Charge transfer with three strictly correlated electrons on 10 sites of a triangular lattice

A finite lattice model has three electrons, at most one per site. Along two unit vectors at 60°, the sites are A (1,0), B (2,0), C (3,0), D (2,1), E (0,2), F (1,2), G (2,2), H (0,3), J (1,3), K (0,4):

  A B C
     D
  E F G
   H J
    K

The softened Coulomb pair energy 200/√(r² + 1) is rounded to w = 141, 100, 89, 71, 63, 55, 53 at squared distances r² = 1, 3, 4, 7, 9, 12, 13. For 0 ≤ x ≤ 0.45 the mean occupations are ρ = A x, B 0.15, C 0.15, D 0.1 + x, E 0.35, F 0.65 − x, G 0.3, H 0.5, J 0.35, K 0.45 − x. A plan is a mixture of configurations (lists of occupied sites) with these means, and V(x) is the least mean repulsion of any plan.

The pair energies are
    B   C   D   E   F   G   H   J   K
A 141  89 100 100  89  71  71  63  53
B     141 141  89 100  89  71  71  55
C         141  71  89 100  63  71  53
D             100 141 141  89 100  71
E                 141  89 141 100  89
F                     141 141 141 100
G                         100 141  89
H                             141 141
J                                 141

Lower bounds. For a potential u on the sites, let c be the least of repulsion minus summed u over the 120 configurations. Averaging over a plan gives V(x) ≥ c + Σ u_i ρ_i(x), a line of slope u_A + u_D − u_F − u_K. Each u below is optimal at the stated x, and a configuration that attains c is in brackets.
1. At x = 0, u = (0, 12, 0, 59, 89, 152, 89, 130, 130, 78) has c = 293 − 282 = 11 (AFJ) and Σuρ = 309.95 − 171x, so V ≥ 320.95 − 171x.
2. At x = 0.45, u = (19, 37, 24, 82, 58, 110, 64, 51, 52, 0) has c = 260 − 152 = 108 (ADH) and Σuρ = 172.05 − 9x, so V ≥ 280.05 − 9x.
3. Lines 1 and 2 cross at x ≈ 0.25, where u = (6, 19, 0, 76, 88, 146, 89, 118, 107, 61) has c = 242 − 213 = 29 (AFK) and Σuρ = 286.75 − 125x, so V ≥ 315.75 − 125x.
4. Lines 1 and 3 cross at x ≈ 0.11, where u = (5, 19, 0, 70, 94, 152, 89, 124, 119, 67) has c = 293 − 276 = 17 (AFJ) and Σuρ = 302.05 − 144x, so V ≥ 319.05 − 144x.
5. Lines 2 and 3 cross at x ≈ 0.31, where u = (7, 25, 6, 82, 48, 116, 64, 57, 56, 0) has c = 260 − 146 = 114 (ADH) and Σuρ = 172.35 − 27x, so V ≥ 286.35 − 27x.
6. Lines 1 and 4 cross at x ≈ 0.07, where u = (5, 19, 0, 66, 94, 152, 89, 128, 123, 71) has c = 293 − 280 = 13 (AFJ) and Σuρ = 306.85 − 152x, so V ≥ 319.85 − 152x.
7. Lines 3 and 4 cross at x ≈ 0.17, where u = (6, 19, 0, 71, 88, 146, 89, 118, 112, 61) has c = 293 − 264 = 29 (AFJ) and Σuρ = 288 − 130x, so V ≥ 317 − 130x.
8. Lines 1 and 6 cross at x ≈ 0.06, where u = (0, 14, 0, 61, 89, 152, 89, 128, 128, 76) has c = 293 − 280 = 13 (AFJ) and Σuρ = 307.85 − 167x, so V ≥ 320.85 − 167x.
9. Lines 4 and 7 cross at x ≈ 0.15, where u = (6, 19, 0, 71, 94, 152, 89, 124, 118, 67) has c = 293 − 276 = 17 (AFJ) and Σuρ = 301.8 − 142x, so V ≥ 318.8 − 142x.

Upper bounds. At both ends, and wherever the highest line changes, a plan attains it:
x = 0: 0.2 EFK + 0.15 BHJ + 0.15 CFH + 0.15 FGK + 0.1 DHJ + 0.1 EGK + 0.05 EFJ + 0.05 FGH + 0.05 FHJ costs 0.2·330 + 0.15·283 + 0.15·293 + 0.15·330 + 0.1·330 + 0.1·267 + 0.05·382 + 0.05·382 + 0.05·423 = 320.95.
Lines 1 and 8, x = 0.1/4 = 0.025: 0.2 EFK + 0.15 BHJ + 0.15 CFH + 0.125 DHJ + 0.125 FGK + 0.1 EGK + 0.075 FGH + 0.05 EFJ + 0.025 AFJ costs 0.2·330 + 0.15·283 + 0.15·293 + 0.125·330 + 0.125·330 + 0.1·267 + 0.075·382 + 0.05·382 + 0.025·293 = 316.675.
Lines 8 and 6, x = 1/15: 11/60 EGK + 1/6 DHJ + 0.15 CFH + 7/60 EFK + 7/60 FGH + 1/12 BFK + 1/15 AFJ + 1/15 BHJ + 0.05 EFJ costs (11/60)·267 + (1/6)·330 + 0.15·293 + (7/60)·330 + (7/60)·382 + (1/12)·255 + (1/15)·293 + (1/15)·283 + 0.05·382 = 18583/60.
Lines 6 and 4, x = 0.8/8 = 0.1: 0.25 EGK + 0.2 DHJ + 0.15 CFH + 0.1 AFJ + 0.1 BFH + 0.05 BFK + 0.05 EFJ + 0.05 EFK + 0.05 FGH costs 0.25·267 + 0.2·330 + 0.15·293 + 0.1·293 + 0.1·312 + 0.05·255 + 0.05·382 + 0.05·330 + 0.05·382 = 304.65.
Lines 4 and 9, x = 0.25/2 = 0.125: 0.25 EGK + 0.175 DHJ + 0.15 CFH + 0.125 AFJ + 0.125 BFH + 0.05 DEJ + 0.05 EFK + 0.05 FGH + 0.025 BFK costs 0.25·267 + 0.175·330 + 0.15·293 + 0.125·293 + 0.125·312 + 0.05·300 + 0.05·330 + 0.05·382 + 0.025·255 = 301.05.
Lines 9 and 7, x = 1.8/12 = 0.15: 0.25 EGK + 0.15 BFH + 0.15 CFH + 0.15 DHJ + 0.1 AFJ + 0.1 DEJ + 0.05 AFK + 0.05 FGH costs 0.25·267 + 0.15·312 + 0.15·293 + 0.15·330 + 0.1·293 + 0.1·300 + 0.05·242 + 0.05·382 = 297.5.
Lines 7 and 3, x = 1.25/5 = 0.25: 0.3 DEJ + 0.2 AGH + 0.15 CFH + 0.1 BFK + 0.05 AFK + 0.05 BFH + 0.05 DHJ + 0.05 EGK + 0.05 FGH costs 0.3·300 + 0.2·242 + 0.15·293 + 0.1·255 + 0.05·242 + 0.05·312 + 0.05·330 + 0.05·267 + 0.05·382 = 284.5.
Lines 3 and 5, x = 29.4/98 = 0.3: 0.35 DEJ + 0.3 AGH + 0.15 CFH + 0.1 BFK + 0.05 BFH + 0.05 DFK costs 0.35·300 + 0.3·242 + 0.15·293 + 0.1·255 + 0.05·312 + 0.05·312 = 278.25.
Lines 5 and 2, x = 6.3/18 = 0.35: 0.35 DEJ + 0.2 AGH + 0.15 CFH + 0.1 ADH + 0.1 BFK + 0.05 AFG + 0.05 BGH costs 0.35·300 + 0.2·242 + 0.15·293 + 0.1·260 + 0.1·255 + 0.05·301 + 0.05·260 = 276.9.
x = 0.45: 0.3 ADH + 0.25 DEJ + 0.15 AFG + 0.15 BGH + 0.1 CEJ + 0.05 CFH costs 0.3·260 + 0.25·300 + 0.15·301 + 0.15·260 + 0.1·242 + 0.05·293 = 276.
Mixing neighbouring plans attains it in between, so V is exact throughout. Its greatest sag below its end-to-end chord is 12.73, and relative to that the largest gap was 50% with 2 lines, 9.1% with 3, 6.0% with 4, 3.0% with 5 or 6, 1.0% with 7 and 0.34% with 8.

At a kink two potentials are optimal, so their difference stops a combination of counts n from fluctuating:
x | slope | in every optimal plan
0.025 | −171 → −167 | n(BD) − n(HJK) = −1
1/15 | −167 → −152 | n(ABDE) − n(JK) = 0
0.1 | −152 → −144 | n(D) − n(HJK) = −1
0.125 | −144 → −142 | n(AD) − n(J) = 0
0.15 | −142 → −130 | n(ABCDG) = 1
0.25 | −130 → −125 | n(D) − n(J) = 0
0.3 | −125 → −27 | 67n(HK) + 57n(J) + 46n(E) + 36n(F) + 31n(G) + 5n(A) = 103, and also n(EFG) = 1
0.35 | −27 → −9 | 9n(C) + 6n(AB) + 5n(E) − 2n(J) − 3n(FH) = 3, and also n(ABCE) = 1
For any bias b between −125 and −27, V(x) − bx is least at x = 0.3.